Completing the square for H₇⁶⁺ as a hexagonal pyramid

Nuclei 1–6 (charge 1) are at height z = 0, 2 from the z axis, at azimuths 0°, 60°, …, 300°; nucleus 7 (charge 1) is at (0,0,1.6). They are held fixed. An electron in ℝ³, at distances r₁, …, r₇ from them, has H = −½Δ − 1/r₁ − … − 1/r₇ in atomic units. We bound its ground energy E from below by an inequality that holds point by point.

Bounds are rounded outwards (lower ones down, upper ones up). Gaps, and the percentages of them closed, come from the printed numbers.

For any real vector field F, ‖∇ψ + Fψ‖² ≥ 0 shows that E is at least the infimum of W = V + ½div F − ½|F|², V being H's potential. With unit vectors uᵢ pointing away from the nuclei, div uᵢ = 2/rᵢ. So F = u₁ + u₂ + u₃ + u₄ + u₅ + u₆ + u₇ cancels V exactly, but reaches |F| = 7 far away and proves only E ≥ −24.5.

The point group C₆v makes the sites within {1–6} equivalent. The distances are
site | to 1 | to 2 | to 3 | to 4 | to 5 | to 6 | to 7
1 | 0 | 2 | 3.46 | 4 | 3.46 | 2 | 2.56
7 | 2.56 | 2.56 | 2.56 | 2.56 | 2.56 | 2.56 | 0

Keep those cusps but let F = Σ fᵢuᵢ weaken with tᵢ = rᵢ/(rᵢ + 2.5). Then V + ½div F = Σ [(fᵢ − Zᵢ)/rᵢ + ½uᵢ·∇fᵢ], Zᵢ being the charges. Tuning the coefficients, and then searching among round ones nearby, gives
f₁ = 1 − 2t₁ − 4.9t₁² + 2.7t₁(t₂+t₆) + t₁(t₃+t₅) − 2t₁t₄ + 0.8t₁t₇,
f₇ = 1 − 2.4t₇ − 3.4t₇² + 0.9t₇(t₁+t₂+t₃+t₄+t₅+t₆),
and the others by symmetry. Far away every t is 1, so Σ fᵢ = 6×0.3 + 0.6 = 2.4 and W = −2.88. At some nearer points, in floating point, with W from the two rounded columns before it:
point | all tᵢ | all fᵢ | V + ½div F | ½F² | W
centroid | 0.45 0.45 0.45 0.45 0.45 0.45 0.35 | 0.33 0.33 0.33 0.33 0.33 0.33 0.58 | −3.272 | 0.061 | −3.333
midway 1–2 | 0.29 0.29 0.51 0.59 0.59 0.51 0.49 | 0.73 0.73 0.01 0.24 0.24 0.01 0.25 | −2.791 | 0.228 | −3.019
midway 1–7 | 0.34 0.43 0.53 0.55 0.53 0.43 0.34 | 0.62 0.32 0.14 0.21 0.14 0.32 0.65 | −3.036 | 0.166 | −3.202
midway 1–3 | 0.41 0.29 0.41 0.51 0.55 0.51 0.43 | 0.36 0.74 0.36 0.17 0.29 0.17 0.38 | −3.133 | 0.051 | −3.184
midway 1–4 | 0.44 0.44 0.44 0.44 0.44 0.44 0.39 | 0.35 0.35 0.35 0.35 0.35 0.35 0.48 | −3.215 | 0.116 | −3.331
At a nucleus W stays finite, but can depend on the direction of approach: −2.88 ± 0.28 at 1 and −3.06 ± 0.13 at 7. The lowest value that a search finds is −3.343, at the distances 2.8, 2.8, 2.8, 2.8, 2.8, 2.8, 0.43 from the nuclei. Points prove nothing between them, so interval arithmetic covers space, up to symmetry, with about 30000 boxes, and proves W ≥ −3.35 in all of them and beyond. Hence E ≥ −3.35.

W is concave in the coefficients, so tuning them is a convex problem. The proved floors below come from unrounded coefficients, tuned with a penalty on their size and a margin far away to spare boxes; the last column is the optimum without those, on sample points and uncertified. If ten million boxes give no proof, the penalty is raised, and the table counts only the last try. Gaps are measured from the top of −3.1930 ≤ E ≤ −3.1912, which 18 Sturmian shells give in 2.2 s.
terms in fᵢ | coefficients | E ≥ | gap/(−E) | boxes | time | optimum
tᵢ | 2 | −4.97 | 56% | 1000 | 0.2 s | −4.87
up to tᵢ² | 4 | −4.5 | 41% | 2000 | 0.5 s | −4.46
up to tᵢ⁴ | 8 | −3.52 | 10% | 20000 | 0.4 s | −3.48
up to tᵢ², tᵢtⱼ | 9 | −3.284 | 2.9% | 200000 | 1.5 s | −3.280
up to tᵢ³, tᵢtⱼ | 11 | −3.233 | 1.3% | 600000 | 3.9 s | −3.232
up to tᵢ⁴, tᵢtⱼ, tᵢ²tⱼ, tᵢtⱼ² | 23 | −3.221 | 0.93% | 2000000 | 14 s | −3.212

From the optimum −4.46, two more powers of tᵢ close 77% of the gap, and the products tᵢtⱼ instead close 93%. Leaving out one product and its symmetric partners lowers the optimum −3.280 to −3.506 for t₁t₇ (2.56 apart), but widens the fourth row's optimal gap by under a fifth for t₁t₂ (2 apart), t₁t₃ (3.46 apart) or t₁t₄ (4 apart).